Anticommutation bounds for the Kitaev–Ising model on a triangle with a dangling site on each vertex

With Pauli matrices X, Y, Z on 6 sites, H is the sum of
ZᵢZⱼ + 3XᵢXⱼ on i–j = 1–3, 2–5
ZᵢZⱼ + 3YᵢYⱼ on i–j = 1–2, 3–6
4ZᵢZⱼ on i–j = 1–4, 2–3
Bound its lowest eigenvalue E₀.

Bounds, including those on the stars' eigenvalues, are rounded outwards (lower ones down, upper ones up). Percentages come from the printed bounds.

The 10 terms alone give E₀ ≥ −4×1 − 4×3 − 2×4 = −24. If strings P anticommute in pairs, (Σ cP)² = Σ c². Split H into such groups, and add up their minima:
  Z₁Z₃ ≥ −1
  3X₁X₃ + 3Y₃Y₆ + 4Z₂Z₃ ≥ −√34
  Z₂Z₅ ≥ −1
  3X₂X₅ + Z₁Z₂ ≥ −√10
  3Y₁Y₂ + 4Z₁Z₄ ≥ −5
  Z₃Z₆ ≥ −1
So E₀ ≥ −3×1 − √34 − √10 − 5 ≥ −16.994.

Halving some terms between two groups does better:
  Z₁Z₃ + 1.5Y₃Y₆ ≥ −√3.25
  1.5X₁X₃ + 1.5Y₁Y₂ + 4Z₁Z₄ ≥ −√20.5
  1.5X₁X₃ + 1.5Y₃Y₆ + 2Z₂Z₃ ≥ −√8.5
  Z₂Z₅ ≥ −1
  1.5X₂X₅ + Z₁Z₂ ≥ −√3.25
  1.5X₂X₅ + 1.5Y₁Y₂ + 2Z₂Z₃ ≥ −√8.5
  Z₃Z₆ ≥ −1
So E₀ ≥ −2×√3.25 − √20.5 − 2×√8.5 − 2×1 ≥ −15.965.

Or split H into stars, each with half of each of one site's bonds. Their lowest eigenvalues are at least −3.779 for {1,2,3} and −2 for {4,5,6}, so E₀ ≥ −17.337.

From above, take a stabilizer state with Z₂Z₅ = X₂X₅ = Z₃Z₆ = Y₃Y₆ = Z₁Z₄ = −1. The other 5 terms average 0, as each anticommutes with one of these (Z₁Z₃ with Y₃Y₆, X₁X₃ with Z₃Z₆, Z₁Z₂ with X₂X₅, Y₁Y₂ with Z₂Z₅, Z₂Z₃ with X₂X₅). So E₀ ≤ −4 − 2×3 − 2×1 = −12.

Diagonalization certifies −14.22622 ≤ E₀ ≤ −14.22621. Relative to that upper bound, the groups are 12% off, the stars 22% and the stabilizer state 16%. A moment bound minimizes ⟨H⟩ requiring only ⟨O†O⟩ ≥ 0, for O in the span of 1 and:
  the 18 single Paulis (35 moments after symmetry): E₀ ≥ −22.126, 56% off
  the 10 terms, knowing only which anticommute (Lovász): E₀ ≥ −15.574, 9.5% off
  the terms, with their true products (37 moments): E₀ ≥ −14.565, 2.4% off
  + all strings on a site or bond (119 moments): E₀ ≥ −14.315, 0.62% off
  + products of touching terms (151 moments): E₀ ≥ −14.22622, <0.001% off
  + products of any two terms (183 moments): E₀ ≥ −14.22622, <0.001% off

Uncertified means of each type of term:
term | Lovász | last relaxation | a ground state
ZZ on 1–3, 2–5 | −0.837 | −0.523 | −0.523
XX | −0.510 | −0.554 | −0.554
ZZ on 1–2, 3–6 | −0.837 | −0.523 | −0.523
YY | −0.510 | −0.554 | −0.554
ZZ on 1–4, 2–3 | −0.762 | −0.685 | −0.685